Raising a lower bound for paired electrons, a few operators at a time: 8 electrons in 8 orbitals of the molecule [OH][K]

The molecule HKO (SMILES [OH][K]). It lies in the xy plane. Bond lengths in Å: O–H 0.96. We keep 8 electrons in 8 delocalized RHF/def2-SVP orbitals, named by their main parts, and freeze the other 20. Filled in the mean field: 1 = σ(O–H) + sp(O), 2 = σ(O–H) − sp(O), 3 = p(O), 4 = pz(O). Empty: 5 = s(K), 6 = pz(K), 7 = sp(K), 8 = σ*(O–H).

We keep only the states in which every orbital is empty or holds a pair (seniority zero), so that each orbital is a pseudospin. Let b_p remove the pair from orbital p, and n_p = b_p†b_p. Operators on different orbitals commute, b_p b_p = 0 and b_p b_p† = 1 − n_p. Then H = Σ ε_p n_p + Σ_(p<q) [V_pq n_p n_q + K_pq (b_p†b_q + b_q†b_p)], where ε is the energy of a pair, V the repulsion of two pairs and K the exchange integral. It is defined by these rounded values, in millihartree, and any others are zero.
ε1 = −10210, ε2 = −8643, ε3 = −8624, ε4 = −8555, ε5 = −1955, ε6 = −2382, ε7 = −3220, ε8 = −6549
V12 = 2363, V13 = 2480, V14 = 2459, V15 = 544, V16 = 691, V17 = 930, V18 = 2372, V23 = 2352, V24 = 2334, V25 = 551, V26 = 690, V27 = 928, V28 = 2131, V34 = 2452, V35 = 556, V36 = 699, V37 = 941, V38 = 2155, V45 = 557, V46 = 694, V47 = 943, V48 = 2135, V56 = 607, V57 = 548, V58 = 500, V67 = 608, V68 = 629, V78 = 863
K12 = 145, K13 = 128, K14 = 126, K15 = 1, K16 = 4, K17 = 11, K18 = 92, K23 = 37, K24 = 37, K25 = 2, K26 = 1, K27 = 5, K28 = 138, K34 = 34, K35 = 2, K36 = 1, K37 = 7, K38 = 25, K45 = 1, K46 = 14, K47 = 8, K48 = 24, K56 = 33, K57 = 14, K58 = 1, K67 = 18, K68 = 2, K78 = 9

E₀ is the lowest energy of this H for 4 pairs. Leaving out states can only raise the energy, so a lower bound for this H is not one for the whole active space. ⟨H⟩ is linear in the moments, the expectation values of normal-ordered products. As H is real, we can take the state to be real, so that a product and its adjoint have the same moment. Minimizing ⟨H⟩ over all values of the moments that meet a chosen set of necessary conditions is a semidefinite program, and gives a lower bound (the moment or sum-of-squares hierarchy, or bootstrap).

The conditions that we impose are:
- Products of occupations have the moments of some probability distribution over determinants with 4 pairs. Any other moment has the box bounds ±0.5.
- The square O†O has ⟨O†O⟩ ≥ 0 for every real combination O of the operators in a chosen basis, so that their moment matrix ⟨A†B⟩ is positive semidefinite. The basis can hold products of b, b† and n on up to two orbitals. The matrix has a block for each change in the number of pairs: b (with nb), b† (with nb†), b†b (with 1, n and nn), bb and b†b†. A moment enters the program when it first appears in H or in a condition, so a larger basis can bring new unknowns. So we test a candidate on the known part of its matrix, leaving out the operators whose products with it are new moments.

This H is small enough to diagonalize, so we do that first. To make a trial state, we take the main kets of the exact lowest state, and optimize and round their amplitudes. This trial state, which we don't normalize, gives an upper bound. Its kets list the orbitals that hold a pair.
ψ = 100|1 2 3 4⟩ − 8|1 3 4 8⟩ − 3|2 3 4 8⟩ − |1 2 3 6⟩ − |1 2 3 8⟩ − |1 2 4 8⟩
Its energy is U ≈ −21605.967, and its correlation energy, counted from its first ket, is 14.0. The orbitals hold 2.00, 1.99, 2.00, 2.00, 0.00, 0.00, 0.00 and 0.01 electrons. By the gap we mean U minus the lower bound, and by a gain or loss a rise or fall of the lower bound. We also use E₀ to judge our progress and decide when to stop.

We start with these operators in the basis:
Block b: b1, b2, b3, b4, b5, b6, b7, b8
The bound is then −22025.

At each step we look for single operators or small groups that would rule out the current minimizer, and shortlist them, mainly by cheap estimates that use ψ. We try each candidate by solving again, and keep the one that raises the bound most per operator. Those that we show or work through are picked afterwards: the winner, and a sample that favours large gains and violations. Choices are made before rounding, and ties or very near ties are broken arbitrarily. Gains, losses and computed bounds follow from the rounded gaps, so a very small gain or loss shows as zero. Moments, matrix entries, weights and other diagnostics are each rounded from unrounded values, so they can disagree in the last digits, or show as zero when small. Numbers are computed in floating point unless they are called proved. Proved bounds are rounded outwards, and the windows between them come from the printed numbers, as do percentages. By the minimizer we mean the optimal moments, taken near their analytic centre if they aren't unique.

The dual solution is a certificate: it writes ⟨H⟩ as the bound plus nonnegative terms, such as weighted squares. A term's slack is its value in ψ, so the slacks add up to the gap and show where the bound, or ψ, falls short. In a tight certificate, an operator's square can therefore have a large weight only if the operator nearly annihilates ψ. A certificate's split into squares isn't unique, so squares that we quote in different places can come from different splits.

Step 1. The gap is 419. We try 25 candidates, and show 9.
(a) The minimizer has ⟨b1†b2⟩ = −0.5 (0.00 in ψ; coefficient 290 in ⟨H⟩, counting every term with this moment), ⟨n1⟩ = 1, ⟨n2⟩ = 1 and ⟨n1n2⟩ = 1. For O = b1 − 0.9 n2b1 + 0.4 b2,
⟨O†O⟩ = ⟨n1⟩ + 0.81⟨n1n2⟩ + 0.16⟨n2⟩ − 1.8⟨n1n2⟩ + 0.8⟨b1†b2⟩ = 1.00 + 0.81 + 0.16 − 1.80 − 0.40 = −0.23, against 0.18 in ψ.
Adding n2b1 would bring in 6 new moments. It gains 90.
(b) For O = n1b2† + n2b1†,
⟨O†O⟩ = [⟨n1⟩ − ⟨n1n2⟩] + [⟨n2⟩ − ⟨n1n2⟩] + 2⟨b1†b2⟩ = 0.00 + 0.00 − 1.00 = −1.00, against 0.01 in ψ.
Adding n1b2† and n2b1† would constrain ⟨b1†b2⟩, whose box-bound term has slack 84. They gain 93.
(c) For O = b2 − 0.9 n1b2 + 0.4 b1,
⟨O†O⟩ = ⟨n2⟩ + 0.81⟨n1n2⟩ + 0.16⟨n1⟩ − 1.8⟨n1n2⟩ + 0.8⟨b1†b2⟩ = 1.00 + 0.81 + 0.16 − 1.80 − 0.40 = −0.23, against 0.17 in ψ.
Adding n1b2 would bring in 6 new moments. It gains 86.
Gains from other candidates: n1, b1†b2 and n1n2 → 93; n1b3 → 78; n1b4 → 76; n3b1 → 81; n4b1 → 79; b1†, b2† and b3† → 220.
We keep n2b1. To see why n2b1 and b1 go together, note that n2b1|1 2 3 4⟩ = b1|1 2 3 4⟩. So this ket of ψ is annihilated by n2b1 − b1. Its square averages to 0.006 in ψ, against 1.0 for n2b1 alone. The new certificate has n2b1 in the square of b1 − 0.78 n2b1 + 0.24 b2 + 0.22 b3 + …, with weight 529.

Step 2. The gap is 329. We try 30 candidates, and show 12.
Terms with most slack, taking at most one from each block: the square of b1 − 0.72 n2b1 + 0.29 b2 + 0.27 b4 + … with weight 486 has 143; 183(0.5 + ⟨n2b1†b3⟩) has 92; 180(0.5 + ⟨n2b1†b4⟩) has 90.
(a) The minimizer has ⟨n2b1†b3⟩ = −0.5 (0.00 in ψ; coefficient 0 in ⟨H⟩), ⟨n2⟩ = 0.99, ⟨n3⟩ = 1, ⟨n1n3⟩ = 1 and ⟨n2n3⟩ = 0.99. For O = n3b1† + n2b3†,
⟨O†O⟩ = [⟨n3⟩ − ⟨n1n3⟩] + [⟨n2⟩ − ⟨n2n3⟩] + 2⟨n2b1†b3⟩ = 0.00 + 0.00 − 1.00 = −1.00, against less than 0.01 in ψ.
Adding n3b1† and n2b3† would constrain ⟨n2b1†b3⟩, whose box-bound term has slack 92. They gain 101.
(b) The minimizer has ⟨n2b1†b4⟩ = −0.5 (0.00 in ψ; coefficient 0 in ⟨H⟩), ⟨n4⟩ = 1, ⟨n1n2⟩ = 0.99 and ⟨n1n4⟩ = 1. For O = b4 − 0.9 n1b4 + 0.5 n2b1,
⟨O†O⟩ = ⟨n4⟩ + 0.81⟨n1n4⟩ + 0.25⟨n1n2⟩ − 1.8⟨n1n4⟩ + ⟨n2b1†b4⟩ = 1.00 + 0.81 + 0.25 − 1.80 − 0.50 = −0.24, against 0.26 in ψ.
Adding n1b4 would bring in 6 new moments. It gains 92.
(c) For O = b3 − 0.9 n1b3 + 0.5 n2b1,
⟨O†O⟩ = ⟨n3⟩ + 0.81⟨n1n3⟩ + 0.25⟨n1n2⟩ − 1.8⟨n1n3⟩ + ⟨n2b1†b3⟩ = 1.00 + 0.81 + 0.25 − 1.80 − 0.50 = −0.24, against 0.26 in ψ.
Adding n1b3 would bring in 6 new moments. It gains 94.
Gains from other candidates: b1†b2 and b3†b2 → 101; n1b2 → 3; n2b3 → 1; n3b1 → 78; n4b1 → 77; n4b2 → 1; b1† and n2b3† → 101; b3†, b4† and n2b1† → 226; n2b1† and n2b3† → 101.
We keep n1b3. Note that n1b3|1 2 3 4⟩ = b3|1 2 3 4⟩. So this ket of ψ is annihilated by n1b3 − b3. Its square averages to 0.001 in ψ, against 1.0 for n1b3 alone. The new certificate has n1b3 in the square of b3 − n1b3 + 0.07 n2b1 + …, with weight 1515.

Step 3. The gap is 235.2. We try 31 candidates, and show 9.
Terms with most slack: the square of b1 − 0.83 n2b1 + 0.42 b3 + 0.3 b2 + … with weight 490 has 118; 212(0.5 + ⟨n2b1†b4⟩) has 106.
(a) The minimizer has ⟨n2b1†b4⟩ = −0.5 (0.00 in ψ; coefficient 0 in ⟨H⟩), ⟨n4⟩ = 1, ⟨n1n2⟩ = 0.99, ⟨n1n4⟩ = 1.00 and ⟨n1n2n4⟩ = 0.99. For O = n2b1 − 0.9 n4b1 + 0.4 b4,
⟨O†O⟩ = ⟨n1n2⟩ + 0.81⟨n1n4⟩ + 0.16⟨n4⟩ − 1.8⟨n1n2n4⟩ + 0.8⟨n2b1†b4⟩ = 0.99 + 0.81 + 0.16 − 1.78 − 0.40 = −0.22, against 0.18 in ψ.
Adding n4b1 would bring in 6 new moments. It gains 88.8.
(b) The minimizer has ⟨n1b3†b4⟩ = −0.5 (0.00 in ψ; coefficient 0 in ⟨H⟩), ⟨n1n3⟩ = 1.00 and ⟨n3n4⟩ = 1. For O = b4 − 0.9 n3b4 + 0.4 n1b3,
⟨O†O⟩ = ⟨n4⟩ + 0.81⟨n3n4⟩ + 0.16⟨n1n3⟩ − 1.8⟨n3n4⟩ + 0.8⟨n1b3†b4⟩ = 1.00 + 0.81 + 0.16 − 1.80 − 0.40 = −0.23, against 0.17 in ψ.
Adding n3b4 would bring in 7 new moments. It gains 13.1.
(c) The minimizer has ⟨n2⟩ = 0.99 and ⟨n2n4⟩ = 0.99. For O = b1†b2 + b4†b2,
⟨O†O⟩ = [⟨n2⟩ − ⟨n1n2⟩] + [⟨n2⟩ − ⟨n2n4⟩] + 2⟨n2b1†b4⟩ = 0.00 + 0.00 − 1.00 = −1.00, against less than 0.01 in ψ.
Adding b1†b2 and b4†b2 would constrain ⟨n2b1†b4⟩, whose box-bound term has slack 106. They gain 113.0.
Gains from other candidates: n1b4 → 87.8; n1b4, n2b4 and n4b1 → 126.5; n4b2 → 7.9; n4b3 → 10.7; b2†, b4† and n1b3† → 66.2; n4b1† and n2b4† → 113.0.
We keep n4b1. Note that n2b1|1 2 3 4⟩ = n4b1|1 2 3 4⟩. So this ket of ψ is annihilated by n2b1 − n4b1. Its square averages to 0.007 in ψ, against 1.0 for n2b1 alone. The new certificate has n4b1 in the square of n4b1 − 0.85 n2b1 − 0.18 b4 − 0.15 b1 + …, with weight 640.

If a square averages to −v at the minimizer, forcing it up to zero should raise the bound by about kv²/2, where k is its stiffness. A new operator often gains more than that, since it allows other squares too. One extra solve gives the stiffness of every square: 1/k = gᵀ(∇²Φ)⁻¹g, where g is the gradient of that average with respect to the independent moments, and Φ = −μ Σ log det is the interior-point solver's barrier, summed over the blocks and scalar inequalities, at the central path's point with μ = gap/200. These estimates can be a poor guide, so we leave them out at steps where box bounds account for much of the gap, and out of a step's table, or its set of worked examples, if that has an estimate far above the gap.

Step 4. The gap is 146.4. We try 31 candidates, and show 7.
Terms with most slack: the square of b1 − 0.5 n2b1 − 0.41 n4b1 + 0.36 b3 + … with weight 488 has 105.
The off-diagonal moments that lower the minimizer's energy most, relative to ψ, are ⟨b2†b4⟩ = −0.5 (0.00 in ψ; coefficient 74 in ⟨H⟩), ⟨b2†b3⟩ = −0.50 (0.00 in ψ; coefficient 74 in ⟨H⟩), ⟨b1†b4⟩ = −0.12 (0.00 in ψ; coefficient 252 in ⟨H⟩) and ⟨b3†b4⟩ = −0.43 (0.00 in ψ; coefficient 68 in ⟨H⟩).
add | lowest eigenvector of the enlarged matrix | eigenvalue −v | eigenvector's square in ψ | k | kv²/2 | gain
b2†b1, b3†b1 | 0.7 b3†b1 + 0.7 b2†b1 | −0.50 | 0.004 | 380 | 48 | 18.6
n2, b2†b4, n2n4 | 0.7 b2†b4 + 0.6 n2 − 0.4 n2n4 | −0.37 | 0.027 | 1300 | 89 | 19.5
n1b2 | 0.5 b2 + 0.5 n4b1 − 0.5 n1b2 − 0.4 n2b1 + … | −0.065 | 0.0066 | 12000 | 25 | 20.4
n2b4 | 0.7 b4 − 0.6 n2b4 + 0.3 b2 + 0.2 n4b1 + … | −0.12 | 0.11 | 4100 | 30 | 20.4
n3b1 | 0.6 n3b1 − 0.5 b3 + 0.5 n1b3 − 0.3 b1 + … | −0.035 | 0.0017 | 21000 | 13 | 7.2
n4b2 | 0.6 b2 − 0.6 n4b2 + 0.3 b4 + 0.3 n2b1 + … | −0.13 | 0.095 | 4200 | 35 | 20.9
b2†, b4†, n1b3† | 0.6 b2† + 0.6 n1b3† + 0.6 b4† | −0.95 | 0.003 | 640 | 289 | 73.7
We keep b2†, b4† and n1b3†. The new certificate has b2† in the square of b2† + 0.76 n1b3† + 0.75 b4†, with weight 42, and its cross terms with b2† supply 63 of the coefficient 74 of ⟨b2†b4⟩ in ⟨H⟩.

Step 5. The gap is 72.7. We try 32 candidates, and show 8.
Terms with most slack: the square of b1 − 0.7 n2b1 + 0.57 b8 + 0.57 b3 + … with weight 862 has 37.
Off the diagonal, the energy is lowered most by ⟨b1†b4⟩ = −0.17 (0.00 in ψ; coefficient 252 in ⟨H⟩), ⟨b1†b2⟩ = −0.13 (0.00 in ψ; coefficient 290 in ⟨H⟩), ⟨b2†b8⟩ = −0.17 (−0.08 in ψ; coefficient 276 in ⟨H⟩) and ⟨b1†b3⟩ = −0.06 (0.00 in ψ; coefficient 256 in ⟨H⟩).
add | eigenvector | −v | in ψ | k | kv²/2 | gain
n1b4 | 0.6 b4 − 0.5 n4b1 − 0.5 n1b4 + 0.3 b1 + … | −0.092 | 0.0063 | 7900 | 33 | 25.1
b1† | 0.7 b1† + 0.5 b4† + 0.4 b2† + 0.2 n1b3† | −0.22 | 0.004 | 3400 | 82 | 63.1
b3† | 0.7 b3† + 0.6 b2† + 0.4 b4† | −0.0088 | 0.0032 | 3400 | 0.1 | 0.1
b8†, n2b1†, n4b1† | 0.5 n2b1† + 0.5 b4† + 0.5 n4b1† + 0.5 b2† + … | −0.33 | 0.005 | 1300 | 71 | 68.7
n2b1† | 0.7 n2b1† + 0.5 b4† + 0.4 b2† + 0.2 n1b3† | −0.22 | 0.004 | 2200 | 53 | 47.9
n2b1†, n4b1†, n2b4† | 0.5 n4b1† + 0.5 n2b1† + 0.4 n2b4† + 0.4 b4† + … | −0.37 | 0.005 | 780 | 53 | 63.1
n4b1† | 0.7 n4b1† + 0.5 b4† + 0.4 b2† + 0.2 n1b3† | −0.22 | 0.004 | 2000 | 48 | 45.6
b1†b2†, b2†b8† | 0.7 b1†b2† − 0.7 b2†b8† | −0.021 | 0 | 38000 | 8.4 | 14.2
We keep b1†. The new certificate has b1† in the square of b1† + 0.34 b2† + 0.31 b4† + 0.31 n1b3†, with weight 403, and its cross terms with b1† supply all of the coefficient 252 of ⟨b1†b4⟩ in ⟨H⟩.

Step 6. The gap is 9.63. We try 29 candidates, and show 7.
Slack in each block or other part of the certificate, leaving out any that rounds to zero: b 6.2, b† 3.4.
Terms with most slack: the square of b3 − 0.98 n1b3 + 0.98 b8 + 0.25 b7 + … with weight 579 has 4.4; the square of b2† + 0.79 b1† + 0.23 n1b3† + 0.22 b4† with weight 296 has 3.5.
(a) The minimizer has ⟨n2n8⟩ = 0.015 (0.001 in ψ), ⟨n2⟩ = 1, ⟨n8⟩ = 0.015 and ⟨b2†b8⟩ = −0.099. For O = b2†b8 + 0.1 n2,
⟨O†O⟩ = [⟨n8⟩ − ⟨n2n8⟩] + 0.01⟨n2⟩ + 0.2⟨b2†b8⟩ = 0.0000 + 0.0100 − 0.0198 = −0.0098, against 0.0004 in ψ.
Adding n2 and b2†b8 would give the enlarged matrix the lowest eigenvalue −0.010, whose eigenvector's square has stiffness 67000, which suggests a gain of 3.4. They gain 2.28.
(b) The minimizer has ⟨n2⟩ = 1 (0.994 in ψ). For O = b2† + 0.1 b8†,
⟨O†O⟩ = [1 − ⟨n2⟩] + 0.01[1 − ⟨n8⟩] + 0.2⟨b2†b8⟩ = 0.0000 + 0.0099 − 0.0198 = −0.0099, against 0.0004 in ψ.
Adding b8† would give eigenvalue −0.015 and stiffness 48000, so we expect 5.4. It gains 5.64.
Gains from other candidates: n2b8 → 2.28; n3b2 → 1.05; b3† → 2.46; n2b3† → 1.22; b1†b3† and b1†b8† → 1.50.
We keep b8†. Note that b2†|1 3 4 8⟩ = b8†|1 2 3 4⟩. These kets have amplitudes −8 and 100 in ψ, so they cancel in b2† + 0.08 b8†. Its square averages to 0.000001 in ψ, against 0.0064 for b2† alone. The new certificate has b8† in the square of b2† + 0.9 b1† + 0.29 n1b3† + 0.12 b8† + …, with weight 272, and its cross terms with b8† supply 67 of the coefficient 276 of ⟨b2†b8⟩ in ⟨H⟩.

Step 7. The gap is 3.99. We try 31 candidates, and show 11.
(a) The minimizer has ⟨b3†b4⟩ = −0.032 (0.000 in ψ; coefficient 68 in ⟨H⟩), ⟨n3⟩ = 1.000 and ⟨n4⟩ = 1.000. For O = b3† + b4†,
⟨O†O⟩ = [1 − ⟨n3⟩] + [1 − ⟨n4⟩] + 2⟨b3†b4⟩ = 0.000 + 0.000 − 0.064 = −0.064, against 0.0005 in ψ.
Adding b3† would give eigenvalue −0.046 and stiffness 5000, so we expect 5.3, except that a gain can't exceed the gap. It gains 3.59.
(b) The minimizer has ⟨b2†b3⟩ = −0.032 (0.001 in ψ; coefficient 74 in ⟨H⟩), ⟨n1⟩ = 0.998, ⟨n2⟩ = 0.994, ⟨n1n2⟩ = 0.992, ⟨n1n3⟩ = 0.998 and ⟨n1b2†b3⟩ = 0.001. For O = b1†b2† + b1†b3†,
⟨O†O⟩ = [1 − ⟨n1⟩ − ⟨n2⟩ + ⟨n1n2⟩] + [1 − ⟨n1⟩ − ⟨n3⟩ + ⟨n1n3⟩] + 2[⟨b2†b3⟩ − ⟨n1b2†b3⟩] = 0.000 + 0.000 − 0.066 = −0.066, against 0 in ψ.
Adding b1†b2† and b1†b3† would give eigenvalue −0.033 and stiffness 3000, so we expect 1.6. They gain 1.29.
(c) The minimizer has ⟨b3†b4⟩ = −0.032 (0.000 in ψ; coefficient 68 in ⟨H⟩). For A = b1†b3† and B = b1†b4†,
⟨A†A⟩ = 1 − ⟨n1⟩ − ⟨n3⟩ + ⟨n1n3⟩ = 0
⟨A†B⟩ = ⟨b3†b4⟩ − ⟨n1b3†b4⟩ = −0.032, ⟨B†B⟩ = 1 − ⟨n1⟩ − ⟨n4⟩ + ⟨n1n4⟩ = 0
So O = A + B has ⟨O†O⟩ = −0.064, against 0 in ψ.
Adding b1†b3† and b1†b4† would give eigenvalue −0.032 and stiffness 2900, so we expect 1.5. They gain 1.18.
Gains from other candidates: b1†b2 and b1†b3 → 1.18; b3†b2, n3 and n1n3 → 1.23; n1b2 → 1.18; n1b4 → 1.07; n1b8 → 0.80; n3b2 → 1.23; n4b3† → 1.18; b1†b3† and b1†b8† → 1.41.
We keep b3†. The new certificate has b3† in the square of b1† + 0.5 b3† − 0.45 n1b3† + 0.06 b2† + …, with weight 1261, and its cross terms with b3† supply all of the coefficient 74 of ⟨b2†b3⟩ in ⟨H⟩.

Step 8. The gap is 0.402. We try 30 candidates, and show 7.
Slack by part: b 0.393, b† 0.009.
Terms with most slack: the square of b7 + 0.36 b6 + 0.15 b5 + 0.06 b8 + … with weight 770 has 0.31.
Off the diagonal, the energy is lowered most by ⟨b1†b7⟩ = −0.012 (0.000 in ψ; coefficient 22 in ⟨H⟩), ⟨b4†b7⟩ = −0.009 (0.000 in ψ; coefficient 16 in ⟨H⟩), ⟨b3†b8⟩ = −0.0127 (−0.0099 in ψ; coefficient 50 in ⟨H⟩) and ⟨b4†b6⟩ = −0.014 (−0.010 in ψ; coefficient 28 in ⟨H⟩).
add | eigenvector | −v | in ψ | k | kv²/2 | gain
n1, b1†b7 | b1†b7 + 0.012 n1 | −0.00015 | 0.00015 | 2000000 | 0.023 | 0.022
n1b7 | 0.8 b7 − 0.6 n1b7 + … | −0.000088 | 0.00010 | 5600000 | 0.022 | 0.022
n4b8 | 0.7 b8 − 0.7 n4b8 + … | −0.000033 | 0.0000031 | 480000 | <0.001 | 0.000
b7† | 0.6 b1† + 0.5 b4† + 0.4 b3† + 0.019 b7† + … | −0.00038 | 0.00041 | 700000 | 0.051 | 0.119
n2b8† | 0.8 b1† + 0.5 b8† − 0.5 n2b8† − 0.07 b2† | −0.00019 | 0.000002 | 10000 | <0.001 | 0.000
n8b2† | 0.8 n8b2† + 0.5 b2† + 0.1 b8† | −0.00025 | 0.000013 | 100000 | 0.003 | 0.000
b1b4, b4b7 | b4b7 + 0.012 b1b4 | −0.00015 | 0.00015 | 340000 | 0.004 | 0.002
We keep b7†.

With 10 operators added, the bound is −21606.250 and the gap is 0.283. We stop here, because little is left to gain in this way.

Gains from completing one block: b†b → 0.064; b → 0.051; b† → 0.064; bb → 0.000; b†b† → 0.020.
Putting every allowed operator into the basis would leave a gap of 0.219.

To see which of the first 7 choices still matter, we take each out of the final basis in turn:
operators | gain when added | loss if removed now
n2b1 | 90 | 0.000
n1b3 | 94 | 0.000
n4b1 | 88.8 | 0.000
b2†, b4†, n1b3† | 73.7 | 131.6
b1† | 63.1 | 68.3
b8† | 5.64 | 6.77
b3† | 3.59 | 3.62

For a proof in whole numbers, we take the conditions that we chose, and leave out operators or split blocks wherever that loses little. We then search for whole numbers near their sum-of-squares certificate for 100⟨H⟩, by lattice reduction and simulated annealing, having found nothing good enough for 40⟨H⟩. Each Gram matrix Z below is given by its lower triangle. It is positive semidefinite, since in Gaussian elimination every pivot is positive, and so Σ Z_AB ⟨A†B⟩ ≥ 0.

b8: 137510
b6: 200 93168
b7: 858 1800 77661
b5: 100 3300 1400 42434
b2: 10679 100 283 200 831
b1: 3818 400 310 100 298 109
b4: 1684 1400 677 100 134 55 47
b3: 1771 100 575 200 140 52 28 28
Pivots: 137510, 93168, 77621, 42294, 0.19, 0.17, 0.10, 0.15

b1†: 140722
b2†: 14202 34394
b3†: 12748 3560 4792
b4†: 12545 3566 3372 3888
b8†: 5382 3121 729 716 409
b7†: 790 217 125 123 42 6
Pivots: 140722, 32961, 3480, 1370, 0.14, 0.23

Subtract the averages of all these from 100⟨H⟩. For example, these coefficients of 100⟨H⟩ split as follows:
⟨b1†b2⟩: 29000 = 596 (b) + 28404 (b†)
⟨b1†b3⟩: 25600 = 104 (b) + 25496 (b†)
⟨b1†b4⟩: 25200 = 110 (b) + 25090 (b†)
⟨b1†b8⟩: 18400 = 7636 (b) + 10764 (b†)
⟨b2†b8⟩: 27600 = 21358 (b) + 6242 (b†)
⟨b3†b8⟩: 5000 = 3542 (b) + 1458 (b†)
⟨b4†b6⟩: 2800 = 2800 (b)
⟨b4†b8⟩: 4800 = 3368 (b) + 1432 (b†)
The part of the remainder that has only occupations is −184211 − 880387⟨n1⟩ − 830737⟨n2⟩ − 857636⟨n3⟩ − 851659⟨n4⟩ − 237934⟨n5⟩ − 331368⟨n6⟩ − 399655⟨n7⟩ − 792001⟨n8⟩ + 236300⟨n1n2⟩ + 248000⟨n1n3⟩ + 245900⟨n1n4⟩ + 54400⟨n1n5⟩ + 69100⟨n1n6⟩ + 93000⟨n1n7⟩ + 237200⟨n1n8⟩ + 235200⟨n2n3⟩ + 233400⟨n2n4⟩ + 55100⟨n2n5⟩ + 69000⟨n2n6⟩ + 92800⟨n2n7⟩ + 213100⟨n2n8⟩ + 245200⟨n3n4⟩ + 55600⟨n3n5⟩ + 69900⟨n3n6⟩ + 94100⟨n3n7⟩ + 215500⟨n3n8⟩ + 55700⟨n4n5⟩ + 69400⟨n4n6⟩ + 94300⟨n4n7⟩ + 213500⟨n4n8⟩ + 60700⟨n5n6⟩ + 54800⟨n5n7⟩ + 50000⟨n5n8⟩ + 60800⟨n6n7⟩ + 62900⟨n6n8⟩ + 86300⟨n7n8⟩.
Its lowest values on determinants are −2160630 on n1n2n3n4, −2160594 on n1n3n4n8, −2160344 on n2n3n4n8, −2159672 on n1n2n3n8, −2159595 on n1n2n4n8 and −2157761 on n1n3n4n6.
Every other moment cancels.
So E₀ ≥ −2160630/100. The computed bound was −21606.250, so this shorter proof gives up 0.050.

With the trial state, we have proved −21606.300 ≤ E₀ ≤ −21605.967, a window of 0.333, or 2.4% of ψ's correlation energy. Our earlier diagonalization gave E₀ ≈ −21606.186, so the lower bound is off by 0.114 and the upper by 0.219.